A wire network of five cells at flux 1/8 per square

· 1 2 · ·
· · 3 · ·
4 4 3 3 5
4 4 · · ·

Equal digits mark the unit squares of one cell, and thin wires follow the cells' outlines. With f = 1/8 flux quanta per square, bound the lowest eigenvalue λ of (−i d/ds − a)², where a is the vector potential along a wire and junctions are Kirchhoff. In a superconductor, λ sets the Little–Parks shift of Tc.

Bounds are rounded outwards (lower ones down, upper ones up). Percentages come from the printed bounds.

From the picture's lower left corner, the junctions are at A(2, 4), B(2, 3), C(3, 3), D(2, 2), E(4, 2), F(2, 1), G(4, 1). A ring of length P whose flux is δ from an integer costs at least (2πδ/P)². Share out each wire's kinetic energy among rings:

cells enclosed | wires | P | flux | level | share | share×level ≥
1 | AB AB′ | 4 | 1/8 | π²/256 | 1/2 | 0.0192
4 | DF DF′ | 8 | 1/2 | π²/64 | 1/3 | 0.0514
5 | EG EG′ | 4 | 1/8 | π²/256 | 1/2 | 0.0192
1, 2 | AB′ AC BC | 6 | 1/4 | π²/144 | 1/2 | 0.0342
2, 3 | AB AC BD CE DF EG FG | 10 | 1/2 | π²/100 | 1/3 | 0.0328
3, 4 | BC BD CE DF′ EG FG | 14 | 7/8 | π²/3136 | 1/6 | 0.0005
3, 5 | BC BD CE DF EG′ FG | 10 | 1/2 | π²/100 | 1/3 | 0.0328
2, 3, 4, 5 | AB AC BD CE DF′ EG′ FG | 18 | 9/8 | π²/5184 | 1/6 | 0.0003

No wire's shares may exceed 1 in all, and each wire collects share×level from every ring through it. The phase θ is for later.

wire | cells beside it | ℓ | θ = 2πf∫x dy | share used | cost per probability
AB | 1, 2 | 1 | −π/2 | 1 | 0.0192 + 0.0328 + 0.0003 = 0.0523
AB′ | 1 | 3 | −π/4 | 1 | 0.0192 + 0.0342 = 0.0534
AC | 2 | 2 | −3π/4 | 1 | 0.0342 + 0.0328 + 0.0003 = 0.0673
BC | 2, 3 | 1 | 0 | 1 | 0.0342 + 0.0005 + 0.0328 = 0.0675
BD | 3 | 1 | −π/2 | 1 | 0.0328 + 0.0005 + 0.0328 + 0.0003 = 0.0664
CE | 3 | 2 | −3π/4 | 1 | 0.0328 + 0.0005 + 0.0328 + 0.0003 = 0.0664
DF | 3, 4 | 1 | −π/2 | 1 | 0.0514 + 0.0328 + 0.0328 = 0.1170
DF′ | 4 | 7 | π/2 | 2/3 | 0.0514 + 0.0005 + 0.0003 = 0.0522
EG | 3, 5 | 1 | −π | 1 | 0.0192 + 0.0328 + 0.0005 = 0.0525
EG′ | 5 | 3 | −5π/4 | 1 | 0.0192 + 0.0328 + 0.0003 = 0.0523
FG | 3 | 2 | 0 | 1 | 0.0328 + 0.0005 + 0.0328 + 0.0003 = 0.0664

The cheapest wire bounds the whole, so λ ≥ 0.0522, set by DF′. From above, London's trial state has constant modulus. If its phase winds (0, 0, 0, 1, 0) times around the cells, its loop currents 2πj obey Kirchhoff's equations, with lengths as resistances and winding − flux as the source:

4j₁ − j₂ = −1/8
−j₁ + 4j₂ − j₃ = −1/8
−j₂ + 8j₃ − j₄ − j₅ = −3/8
−j₃ + 8j₄ = 1 − 1/2
−j₃ + 4j₅ = −1/8

Thus j ≈ (−0.04516, −0.05563, −0.05238, 0.05595, −0.04434), and Σj×(right side) ≈ 0.06576. Times 4π², over the total length 24, this gives λ ≤ 0.1082. The windings (0, 0, 1, 0, 0) give the next-lowest value, 0.1286.

Solving on each wire gives an exact count. The levels below k² number Σ⌊kℓ/π⌋ plus the negative pivots of the Hermitian matrix with diagonal Σ cot kℓ and off-diagonals −Σexp(iθ)/sin kℓ.

Here every kℓ is below π, so only the pivots count.

k | pivots, A to G | count
0.3064 | 5.35, 6.79, 2.79, 2.52, 3.60, 1.81, 0.00047 | 0
0.3065 | 5.34, 6.79, 2.79, 2.51, 3.60, 1.81, −0.0031 | 1

The count gives 0.093880 ≤ λ ≤ 0.093943. The rings reach 56% of that upper bound, and London's exceeds it by 15%.

The three methods at this and other fields:

flux f | rings' bound, best shares | λ | London's bound | windings
1/20 | 0.0119 | 0.0209 to 0.0210 | 0.0214 | (0, 0, 0, 0, 0)
1/10 | 0.0369 | 0.0741 to 0.0742 | 0.0853 | (0, 0, 0, 0, 0)
1/8 | 0.0551 | 0.093880 to 0.093943 | 0.109 | (0, 0, 0, 1, 0)
1/5 | 0.0290 | 0.0714 to 0.0715 | 0.0898 | (0, 0, 1, 1, 0)
3/10 | 0.0246 | 0.0784 to 0.0785 | 0.147 | (0, 0, 1, 1, 0)
2/5 | 0.0461 | 0.137 to 0.138 | 0.278 | (0, 1, 1, 2, 0)
1/2 | 0.0371 | 0.0736 to 0.0737 | 0.285 | (0, 1, 1, 2, 1)